Completing the square for Li₂H₄⁹⁺ as a square bipyramid

Nuclei 1–4 (charge 1) are at height z = 0, 0.42 from the z axis, at azimuths 0°, 90°, 180° and 270°; nucleus 5 (charge 3) is at (0,0,0.6); nucleus 6 (charge 3) is at (0,0,−0.6). They are held fixed. An electron in ℝ³, at distances r₁, …, r₆ from them, has H = −½Δ − 1/r₁ − 1/r₂ − 1/r₃ − 1/r₄ − 3/r₅ − 3/r₆ in atomic units. We bound its ground energy E from below by an inequality that holds point by point.

Bounds are rounded outwards (lower ones down, upper ones up), and the proved floor on W also leaves a small margin. Gaps, and the percentages of them closed, come from the printed numbers.

For any real vector field F, ‖∇ψ + Fψ‖² ≥ 0 shows that E is at least the infimum of W = V + ½div F − ½|F|², V being H's potential. With unit vectors uᵢ pointing away from the nuclei, div uᵢ = 2/rᵢ. So F = u₁ + u₂ + u₃ + u₄ + 3u₅ + 3u₆ cancels V exactly, but reaches |F| = 10 far away and proves only E ≥ −50.

The point group D₄h makes the sites within {1–4} and {5,6} equivalent. The distances are
site | to 1 | to 2 | to 3 | to 4 | to 5 | to 6
1 | 0 | 0.594 | 0.84 | 0.594 | 0.732 | 0.732
5 | 0.732 | 0.732 | 0.732 | 0.732 | 0 | 1.2

Keep those cusps but let F = Σ fᵢuᵢ weaken with tᵢ = rᵢ/(rᵢ + 0.6). Then V + ½div F = Σ [(fᵢ − Zᵢ)/rᵢ + ½uᵢ·∇fᵢ], Zᵢ being the charges. Tuning the coefficients, and then searching among round ones nearby, gives
f₁ = 1 − 2.3t₁ − 3.2t₁² − 0.2t₁(t₂+t₄) + 0.2t₁t₃ + 2.2t₁(t₅+t₆),
f₅ = 3 − 2.8t₅ − 4.9t₅² + 2.2t₅(t₁+t₂+t₃+t₄) − t₅t₆,
and the others by symmetry. Far away every t is 1, so Σ fᵢ = 4×(−0.3) + 2×3.1 = 5 and W = −12.5. At some nearer points, in floating point, with W from the two rounded columns before it:
point | all tᵢ | all fᵢ | V + ½div F | ½F² | W
centroid | 0.41 0.41 0.41 0.41 0.50 0.50 | 0.38 0.38 0.38 0.38 1.94 1.94 | −14.470 | 0.000 | −14.470
midway 1–2 | 0.33 0.33 0.53 0.53 0.53 0.53 | 0.63 0.63 0.07 0.07 1.87 1.87 | −12.564 | 1.599 | −14.163
midway 1–5 | 0.38 0.48 0.54 0.48 0.38 0.61 | 0.46 0.15 −0.06 0.15 2.57 1.78 | −12.590 | 1.418 | −14.008
0.6 beyond 1, seen from the centroid | 0.50 0.65 0.71 0.65 0.66 0.66 | 0.45 −0.01 −0.27 −0.01 2.20 2.20 | −5.514 | 7.769 | −13.283
0.6 beyond 5, seen from the centroid | 0.68 0.68 0.68 0.68 0.50 0.75 | −0.26 −0.26 −0.26 −0.26 2.99 2.25 | −4.419 | 9.018 | −13.437
At a nucleus W stays finite, but can depend on the direction of approach: −12.68 ± 0.91 at 1 and −12.37 ± 0.98 at 5. The lowest value that a search finds is −14.470, at the distances 0.42, 0.42, 0.42, 0.42, 0.60, 0.60 from the nuclei. Points prove nothing between them, so interval arithmetic covers space, up to symmetry, with about 30000 boxes, and proves W ≥ −14.48 in all of them and beyond. Hence E ≥ −14.48.

W is concave in the coefficients, so tuning them is a convex problem. The proved floors below come from unrounded coefficients, tuned with a penalty on their size and a margin far away to spare boxes; the last column is the optimum without those, on sample points and uncertified. If ten million boxes give no proof, the penalty is raised, and the table counts only the last try. Gaps are measured from the top of −14.0847 ≤ E ≤ −14.0786, which 20 Sturmian shells give in 5.6 s.
terms in fᵢ | coefficients | E ≥ | gap/(−E) | boxes | time | optimum
tᵢ | 2 | −20.3 | 44% | 2000 | 0.1 s | −20.2
up to tᵢ² | 4 | −18.3 | 30% | 5000 | 0.2 s | −18.1
up to tᵢ⁴ | 8 | −15.7 | 12% | 1000000 | 1.6 s | −15.6
up to tᵢ², tᵢtⱼ | 9 | −14.45 | 2.6% | 300000 | 1.6 s | −14.40
up to tᵢ³, tᵢtⱼ | 11 | −14.19 | 0.79% | 4000000 | 18 s | −14.18
up to tᵢ⁴, tᵢtⱼ, tᵢ²tⱼ, tᵢtⱼ² | 23 | −14.115 | 0.26% | 7000000 | 27 s | −14.102

From the optimum −18.1, two more powers of tᵢ close 62% of the gap, and the products tᵢtⱼ instead close 92%. Leaving out one product and its symmetric partners lowers the optimum −14.40 to −14.56 for t₁t₅ (0.732 apart), but widens the fourth row's optimal gap by under a fifth for t₁t₂ (0.594 apart), t₁t₃ (0.84 apart) or t₅t₆ (1.2 apart).